21 particles with the inverse-cube repulsion 1/r³ in a periodic 2D cell

21 identical classical particles lie in a periodic cell of area 21, which is a 1 : √2 rectangle. They and their images interact by v(r) = 1/r³. Enclose e₀, the least value of the energy per particle e.

Bounds, including those on the frustration, are rounded outwards (lower ones down, upper ones up). Gaps come from the printed bounds.

The edges are 3.853, 5.45, and the wave exp(2πik·x) with indices (n₁ n₂) has k² = q/29.698, where q = 2n₁² + n₂². Take Ewald's split v = s + w with s = ∫ exp(−τr²) τ^(1/2) dτ/Γ(3/2) over τ > π, and let a hat denote the Fourier transform. Then e = b + ½ Σ s(r) + ½ Σ m ŵ(k). The first sum is over a particle's partners and images, averaged over particles, and the second over k ≠ 0, with m = |Σ exp(2πik·x)|²/441. The constant is b = [ŵ(0) − w(0)]/2 = 4.18879. Both sums are nonnegative, so e₀ ≥ 4.188.

A Bravais lattice fits if its reciprocal basis has integer indices with determinant ±21. The best found are:
basis | q | first three r (partners) | ½ Σ s | ½ Σ m ŵ | e, at most
(3 −3) (1 6) | 27, 38 | 0.953 (2), 1.131 (2), 1.175 (2) | 0.1982 | 0.1242 | 4.5112
(3 3) (3 −4) | 27, 34 | 0.953 (2), 1.07 (2), 1.284 (2) | 0.20757 | 0.12945 | 4.5259
(1 5) (4 −1) | 27, 33 | 0.953 (2), 1.054 (2), 1.348 (2) | 0.21262 | 0.13223 | 4.5337
(3 2) (3 −5) | 22, 43 | 0.861 (2), 1.203 (2), 1.284 (2) | 0.336 | 0.191 | 4.716
The best of 304 numerical descents is lower by 0.0245. A particle's nearest partners average 0.1 at 0.92, 0.19 at 0.94, 0.38 at 0.98, 0.86 at 1.00–1.02, 1.24 at 1.04–1.06 and 1.14 at 1.08–1.09, and its verified energy gives e₀ ≤ 4.4867.

Following Delsarte and Yudin, move a function g(x) = Σ g_k cos(2πk·x)/21 from the first sum to the second. Both stay nonnegative if g lies below s summed over images and g_k ≥ −ŵ(k), and the bound rises by [g₀ − g(0)]/2. Linear programs find g, and Taylor bounds on boxes prove the inequality. Gaps are relative to the 0.298 between b and the upper bound. Unused waves have g_k = 0, so their ½ Σ m ŵ is dropped, which is listed for the best trial on the same scale. The relaxed (dual) optimum can give an unused wave an impossible m ≤ −0.002, and the first with k² < 5.5 is named.
q up to | waves | lower bound | gap | dropped | violated | seconds
9 | 22 | 4.220 | 89% | 39% | m(1 3) = −0.40 | 0.2
19 | 46 | 4.326 | 54% | 38% | m(3 2) = −0.24 | 0.2
33 | 74 | 4.359 | 43% | 3.3% | m(4 3) = −0.078 | 0.4
66 | 146 | 4.4471 | 13% | under 0.1% | m(4 6) = −0.12 | 0.5
99 | 224 | 4.4509 | 12% | under 0.1% | m(1 10) = −0.016 | 1.4
147 | 328 | 4.4509 | 12% | under 0.1% | m(6 9) = −0.14 | 0.8
So 4.4509 ≤ e₀ ≤ 4.4867.

Some waves of the best certificate, with m averaged over those related by symmetry (uncertified; 0 means zero within the solvers' tolerance):
indices | number | q | k | ŵ | ŵ + g_k | m, relaxed | m, trial
(0 1) | 2 | 1 | 0.183 | 6.63 | 7.35 | 0 | 4×10⁻⁶
(1 0) | 2 | 2 | 0.260 | 4.89 | 5.51 | 0 | 1×10⁻⁵
(1 1) | 4 | 3 | 0.318 | 3.81 | 4.32 | 0 | 1×10⁻⁵
(1 3) | 4 | 11 | 0.609 | 0.871 | 0.919 | 0 | 0.0018
(1 4) | 4 | 18 | 0.779 | 0.304 | 0.223 | 0 | 0.00056
(3 1) | 4 | 19 | 0.800 | 0.264 | 0.199 | 0 | 0.0001
(3 2) | 4 | 22 | 0.861 | 0.174 | 0.0790 | 0 | 0.0096
(2 4) | 4 | 24 | 0.899 | 0.132 | 0.0494 | 0 | 0.0053
(0 5) | 2 | 25 | 0.917 | 0.115 | 0.020 | 0 | 0.00078
(1 5) | 4 | 27 | 0.953 | 0.0883 | 0.0048 | 0 | 0.0012
(3 3) | 4 | 27 | 0.953 | 0.0883 | 0.0082 | 0 | 0.067
(4 0) | 2 | 32 | 1.038 | 0.0458 | 0 | 0.40 | 0.48
(2 5) | 4 | 33 | 1.054 | 0.0403 | 0 | 0.45 | 0.69
(4 1) | 4 | 33 | 1.054 | 0.0403 | 0 | 0.065 | 0.094
(3 4) | 4 | 34 | 1.070 | 0.0354 | 0 | 0.26 | 0.043
(0 6) | 2 | 36 | 1.101 | 0.0274 | 0 | 0.13 | 0.0023
(4 2) | 4 | 36 | 1.101 | 0.0274 | 0 | 0.24 | 0.028
(1 6) | 4 | 38 | 1.131 | 0.0213 | 0 | 0.20 | 0.0078
(4 3) | 4 | 41 | 1.175 | 0.0146 | 0.0020 | 0 | 0.0053
(3 5) | 4 | 43 | 1.203 | 0.0114 | 0 | 0.0050 | 0.013
(2 6) | 4 | 44 | 1.217 | 0.0100 | 0 | 0.013 | 0.15
Over all waves, and from unrounded values, the trial's ½ Σ (ŵ + g_k) m is 44% of the gap, with 9% from (1 3), and its pairs' s − g is the rest.

The infinite triangular crystal has e = 4.4464. This cell provably frustrates it, by between 0.0045 and 0.041 per particle.